A random-field ferromagnet on the square lattice, repeating every 25 sites

The infinite square lattice consists of the integer points (x, y), with metric R² = x² + y². Spins σ = ±1 have H = −Σ J σσ′ − Σ η σ, with bonds on the pairs at R² = 1. The couplings have periods (5,0) and (0,5). Counting x from 0 along each row, the rows y = 0 to 4 of a cell are abcde, fghij, klmno, pqrst, uvwxy. Two letters name a bond, which may cross into the next cell. Unless listed, J = 1 and η = 0.

Sample 1: η = −1 on b, y; η = 1 on v; η = −2 on l, w; η = 2 on e, n; η = −3 on d, t; η = 3 on i, q; η = −4 on a, f, p; η = 4 on c.
Sample 2: η = −1 on k, r; η = 1 on e, q; η = −2 on a, n; η = 2 on c, y; η = 3 on b, s; η = −4 on g; η = 4 on v, w.
Sample 3: η = 1 on w; η = −2 on a, e, h, k, t, x; η = 2 on v; η = −3 on d; η = −4 on p; η = 4 on o.
Sample 4: η = −1 on a, j, o; η = 1 on x, y; η = −2 on m, v; η = 2 on h, k; η = −3 on n; η = 3 on q, t; η = −4 on f; η = 4 on w.

Bound each sample's ground-state energy per cell, E₀, over all configurations of the infinite lattice.

Per cell, E = −S + 2W, where S is the sum of the strengths |J| and |η|, and W is that sum over the broken (positive) terms. A path of bonds between opposite fields, written [a…b], must break a bond or an end's field. If such paths are weighted so that those through each term add to at most its strength, their total weight is at most W. Those tried here repeat no letter and have at most 6 terms.

Sample 1 has S = 89. Its shortest candidates have 3 terms ([ae], [bc], [bv], [cd], [cw], [de], [di], [ey], [lq], [pq], [vw]), and the best weights give W ≥ 9. Breaking cd, cw, di, lq, pq, b, e, v in every cell (a single letter is a field) would pay for these, but gives [abc] no break. Allowing up to 4, 5 terms (31, 126 candidates) gives 13, 15.
The certificate puts weight 1 on [bc], [cw], [cd], [di], [de], [ey], [lq], [pq], [vw], [fji], [lmn], [nst], [auvq], [chgf], [inot]. So E₀ ≥ −89 + 2·15 = −59.
Setting σ = −1 on the whole cell breaks c, e, i, n, q, v, so W = 15 and E₀ = −59. The shortest paths proved 60% of W.

Sample 2 has S = 80. Its shortest candidates have 3 terms ([ab], [ae], [bg], [ns], [qr], [rs], [rw]), and the best weights give W ≥ 5. Breaking ab, ae, bg, ns, r in every cell would pay for these, but gives [auv] no break. Allowing up to 4, 5 terms (21, 87 candidates) gives 7, 10.
The certificate puts weight 1 on [ab], [bg], [ns], [rw], [auy], [chg], [kpq], [cdin], [ejfg], [glqv]. So E₀ ≥ −80 + 2·10 = −60.
Setting σ = +1 on the whole cell breaks a, g, k, n, r, so W = 10 and E₀ = −60. The shortest paths proved 50% of W.

Sample 3 has S = 76. Its shortest candidates have 3 terms ([ko], [ot], [wx]), and the best weights give W ≥ 3. Breaking ko, ot, wx in every cell would pay for these, but gives [auv] no break. Allowing up to 4, 5 terms (14, 62 candidates) gives 6, 7.
The certificate puts weight 1 on [ko], [ot], [wx], [auv], [abv], [ejo], [hmno]. So E₀ ≥ −76 + 2·7 = −62.
Setting σ = −1 on the whole cell breaks o, v, w, so W = 7 and E₀ = −62. The shortest paths proved 43% of W.

Sample 4 has S = 80. Its shortest candidates have 3 terms ([fk], [hm], [ko], [ot], [qv], [vw]), and the best weights give W ≥ 5. Breaking fk, hm, qv, vw, o in every cell would pay for these, but gives [auy] no break. Allowing up to 4, 5 terms (28, 112 candidates) gives 11, 14.
The certificate puts weight 1 on [fk], [hm], [ko], [qv], [vw], [fgh], [mrq], [nst], [abcw], [fauy], [fjot], [jeyt], [nidx], [nmlq]. So E₀ ≥ −80 + 2·14 = −52.
Setting σ = +1 on the whole cell breaks a, f, j, m, n, o, v, so W = 14 and E₀ = −52. The shortest paths proved 36% of W. A ground state can break terms with spare strength only at zero density, and here these are ae, bg, bv, cd, ch, de, gl, hi, ij, kl, kp, no, pq, pt, pu, rs, rw, sx, uv, wx, xy, w.

All this took 0.2 s, with the cell's paths already listed.